How low can the lattice energy of rigid-ion MgBe₂N₂ be, over all crystal structures?

Ions are modelled as classical hard spheres with central point charges: Mg²⁺ of radius 0.7 Å, Be²⁺ of radius 0.35 Å and N³⁻ of radius 1.45 Å. Two ions that don't overlap have the energy Z_i Z_j/r, with r in Å, so the unit is e²/(4πε₀ Å), about 14.4 eV. The radii only define a model, which needn't reproduce a real compound. Bound E₀, the infimum of the Ewald energy per formula unit over all periodic arrangements with the composition MgBe₂N₂, at any density and with any cell.

Bounds are rounded outwards (lower ones down, upper ones up), and the separate crystals' energies up. Gaps come from the printed bounds, as does the final percentage saved, which is rounded up.

Onsager spreads each charge over its ion's surface. By Newton's theorem no pair energy changes, and the total with the self-energies Z²/(2R) is a nonnegative field energy. So E₀ ≥ −(4/0.7 + 8/0.35 + 18/1.45)/2 ≈ −(5.7143 + 22.8571 + 12.4138)/2 ≥ −20.50. Shells of like sign may overlap, since that only lowers their repulsion. So the cations' shells can grow by δ if the anions' shrink by δ. The best δ solves 4/(0.7 + δ)² + 8/(0.35 + δ)² = 18/(1.45 − δ)², and δ = 0.42 gives E₀ ≥ −(4/1.12 + 8/0.77 + 18/1.03)/2 ≈ −(3.5714 + 10.3896 + 17.4757)/2 ≥ −15.72.

The contact distances are Mg–Mg 1.4, Mg–Be 1.05, Mg–N 2.15, Be–Be 0.7, Be–N 1.8, N–N 2.9, and the radius ratios are 0.48 and 0.24. Each structure type (or its antitype) below has its free parameters tuned within a range and is shrunk until ions touch. Only the nearest shells are listed.
type | N around Mg | N around Be | touching, to 0.5% | volume (Å³) | E, at most
La₂O₂S (c/a = 1.65) | 6 at 2.15, 6 at 3.68 | 4 at 1.80, 1 at 3.12 | Mg–N, Be–N, N–N | 37.8 | −13.365
The first is P-3m1 with a = 2.978 and c/a = 1.654, N at (1/3, 2/3, 0.263), Be at (1/3, 2/3, 0.629), Mg at (0, 0, 0). Separate crystals, (1/3) Mg₃N₂ (corundum type, −11.640 each) + (2/3) Be₃N₂ (La₂O₃ type, −13.473 each), give −12.862.
The La₂O₂S type lies 2.355 above the better smearing bound. No shells overlap in it, so all of that is field energy.

More generally, replace each pair energy by a smooth h_ij(r) that is no larger beyond contact. If the matrix of Fourier transforms ĥ_ij(k) is positive semidefinite, the sum of h over all pairs and self-pairs is a sum of squares over k, so E₀ ≥ −[h_MgMg(0) + 2h_BeBe(0) + 2h_NN(0)]/2. A semidefinite program takes h_ij as a Gaussian-smoothed pair energy plus a polynomial in r² times a Gaussian, and interval arithmetic verifies it. Its dual is the relaxed optimum, a set of neighbour shells (uncertified, and counted only above 0.02 neighbours) that no crystal need have. Gaps are relative to the best lattice energy found.
method | N touching Mg | N touching Be | h_MgMg(0), h_BeBe(0), h_NN(0) | lower bound | gap | seconds (per Gaussian width)
ionic radii | – | – | 5.714, 11.429, 6.207 | −20.50 | 53% | –
shifted radii | – | – | 3.571, 5.195, 8.738 | −15.72 | 18% | –
degree 3 | 4.53 | 6 | 2.9158, 4.0282, 8.6925 | −14.179 | 6.1% | 0.5
degree 7 | 4.27 | 5.09 | 2.886, 3.853, 8.419 | −13.715 | 2.6% | 0.7
degree 15 | 4.27 | 5.03 | 2.8622, 3.8441, 8.4120 | −13.688 | 2.4% | 1.6
degree 23 | 4.26 | 5.03 | 2.861, 3.843, 8.413 | −13.687 | 2.4% | 4.0
So −13.687 ≤ E₀ ≤ −13.365.

nearest shells | relaxed optimum | La₂O₂S type
Mg around Mg | 3.49 at 3.00, 6.98 at 4.02 | 6 at 2.98, 2 at 4.93
Be around Mg | 5.72 at 2.64, 14.3 at 4.51 | 6 at 2.51, 6 at 3.54
N around Mg | 4.26 at 2.15, 5.71 at 3.62 | 6 at 2.15, 6 at 3.68
Be around Be | 8.38 at 2.29, 6.84 at 3.15 | 3 at 2.14, 6 at 2.98
N around Be | 5.03 at 1.80, 9.29 at 3.21 | 4 at 1.80, 1 at 3.12
N around N | 13 at 2.90, 13.7 at 4.59 | 3 at 2.90, 6 at 2.98
Without the hard cores between like charges, the bound falls to −14.057, and the optimum has N–N pairs at 2.64.

So forming MgBe₂N₂ from the separate crystals above can save at most 6.5% of their lattice energy.